Bounds on the spin states of a linear bridge between formally t₂g² and t₂g⁵ ions

The cluster has eight orbitals and 11 electrons, with model parameters in eV:
- ion A: orbitals xz, yz and xy at ε = 1.8, with yz raised by 1; U = 4, J = 0.8
- ligand L: orbitals x and y at ε = −8; U = 4, J = 0.8
- ion B: orbitals xz, yz and xy at ε = −7.5, with xz raised by 1; U = 4, J = 0.8
Each atom has Σ εᵢnᵢ + U Σ nᵢ↑nᵢ↓, plus Kanamori's (U − 5J/2)nᵢnⱼ − 2J Sᵢ·Sⱼ + J(c†ᵢ↑c†ᵢ↓cⱼ↓cⱼ↑ + h.c.) for each pair of its orbitals. The hopping −t Σσ (c†ᵢσ cⱼσ + h.c.) has t = 0.6 for A(xz)–L(x), A(yz)–L(y), B(xz)–L(x) and B(yz)–L(y).

E(S) is this finite model's lowest energy with total spin S, measured from −23.3 eV, the rounded minimum without hopping. Which spin is lowest, and how much of the Hilbert space does a proof need?

Bounds are rounded outwards (lower ones down, upper ones up, after a tiny safety margin that can shift even round values). Unless stated otherwise, differences and percentages come from the printed numbers, and those marked ≤ are rounded up.

Write n(s) for an atom with n electrons and spin s. The atomic multiplets used below are
- A: 1(1/2) at 1.8; 2(1) at 5.2; 2(0) at 6.8; 3(3/2) at 11.2; 3(1/2) at 13.119, 13.6 and 15.681
- L: 2(1) at −14.4; 2(0) at −12.8; 3(1/2) at −16; 4(0) at −16
- B: 4(1) at −15.4; 4(0) at −14.4 and −13.8; 5(1/2) at −12.5; 6(0) at −7

Sort the states of spin S into classes by the multiplet on each atom. If a state's parts have lengths xₖ, then ⟨H⟩ ≥ Σ fₖxₖ² − 2Σ τₖₗxₖxₗ, where fₖ is class k's atomic energy and τₖₗ, for l < k, is the norm of the hopping between two classes. So this comparison matrix's lowest eigenvalue bounds E(S) from below. H also conserves the parity of the electron count in each of {A(xz), L(x), B(xz)}, {A(yz), L(y), B(yz)}, A(xy) and B(xy), so each parity sector can have its own matrix, and E(S) is at least the least of their bounds. Numerically a lowest state lies in (even, even, odd, even) for S = 1/2 and 3/2. There the matrix has 101 classes for S = 1/2 and 55 classes for S = 3/2, of which the table lists the main ones.

class | A L B | f | τ to earlier rows, S = 1/2 | τ to earlier rows, S = 3/2 | x² at the bound, S = 1/2 | true weight
1 | 2(1) 4(0) 5(1/2) | 0 | – | – | 0.958 | 0.964
2 | 2(0) 4(0) 5(1/2) | 1.6 | – | no such state | 0.003 | <10⁻⁵
3 | 1(1/2) 4(0) 6(0) | 2.1 | – | no such state | 0.002 | 0.002
4 | 3(3/2) 4(0) 4(1) | 3.1 | – | – | 0.0005 | 0.0005
5 | 3(3/2) 4(0) 4(0) | 4.7 | no such state | – | – | –
6 | 2(1) 3(1/2) 6(0) | 5.5 | 0.600 to 1, 0.735 to 3 | 0.600 to 1 | 0.012 | 0.012
7 | 3(3/2) 3(1/2) 5(1/2) | 6 | 0.693 to 1, 0.600 to 4 | 0.693 to 1, 0.600 to 4, 0.600 to 5 | 0.013 | 0.013
8 | 3(1/2) 4(0) 4(0) | 6.019 | – | no such state | 0.0001 | 0.00006
9 | 2(0) 3(1/2) 6(0) | 7.1 | 0.600 to 2, 0.424 to 3 | no such state | 0.00007 | <10⁻⁵
10 | 3(1/2) 3(1/2) 5(1/2) | 7.919 | 0.566 to 1, 0.566 to 2, 0.800 to 8 | 0.566 to 1 | 0.006 | 0.005
11 | 3(1/2) 3(1/2) 5(1/2) | 8.4 | 0.490 to 1, 0.849 to 2 | 0.490 to 1 | 0.004 | 0.003
12 | 3(1/2) 3(1/2) 5(1/2) | 10.481 | 0.199 to 1, 0.199 to 2 | 0.199 to 1 | 0.0004 | 0.0003
13 | 3(3/2) 2(1) 6(0) | 13.1 | 0.693 to 6, 0.600 to 7 | 0.548 to 6, 0.600 to 7 | 0.0001 | 0.0001
14 | 3(3/2) 2(0) 6(0) | 14.7 | no such state | 0.424 to 6, 0.600 to 7 | – | –
the rest | … | … | … | … | 0.0005 | 0.0003

With their entries unrounded, the whole matrices' lowest eigenvalues are at least −0.2286 and −0.2192. Next, keep all states below a cut in f. Alone they give an upper bound. Keeping their coupling to the rest, whose own block is replaced by floors from its comparison matrix, gives a lower bound. For S = 1/2 the cuts keep 1, 20, 43, 177 and 324 of 1008 states. The last row is a verified diagonalization, and the others took 8.7 s in all.

method | E(1/2) | E(3/2)
classes by charge alone | ≥ −0.3187 | ≥ −0.2486
classes by multiplet | ≥ −0.2651 | ≥ −0.2494
classes by multiplet and parity | ≥ −0.2286 | ≥ −0.2192
cut at 1 eV | [−0.229, 0.001] | [−0.220, 0.001]
cut at 3 eV | [−0.229, 0.001] | [−0.220, 0.001]
cut at 6 eV | [−0.229, −0.067] | [−0.220, −0.064]
cut at 10 eV | [−0.2241, −0.2124] | [−0.2182, −0.2091]
cut at 16 eV | [−0.2213, −0.2177] | [−0.2165, −0.2145]
all states | [−0.22069, −0.22068] | [−0.21609, −0.21608]

For S = 1/2 the multiplet bound in the sector shown misses the last row's upper end by 0.00792 eV, or 3.6% of |E(1/2)|, which measures the gain from hopping. Making the true state's couplings between classes all negative accounts for 7% of the unrounded slack; that part is interference around loops of classes. Finer classes needn't help: for S = 3/2, splitting the charge classes by multiplet lowers the bound. The ground state is a doublet, as the same diagonalization puts the spins not shown at or above 2.830 eV, and the quartet is 4.59 to 4.61 meV higher. Given its upper bound, the rows down to classes by multiplet and parity already exclude the other spin shown.

With every hopping scaled, the bound by multiplet and parity and a Lanczos vector give these brackets.

factor | E(1/2) | E(3/2) | width/|E(1/2)|
0.25 | [−0.01369, −0.01365] | [−0.01365, −0.01363] | ≤0.30%
0.5 | [−0.05521, −0.05472] | [−0.05462, −0.05442] | 0.90%
1.5 | [−0.545, −0.503] | [−0.497, −0.480] | 8.3%
2 | [−1.043, −0.909] | [−0.896, −0.841] | 15%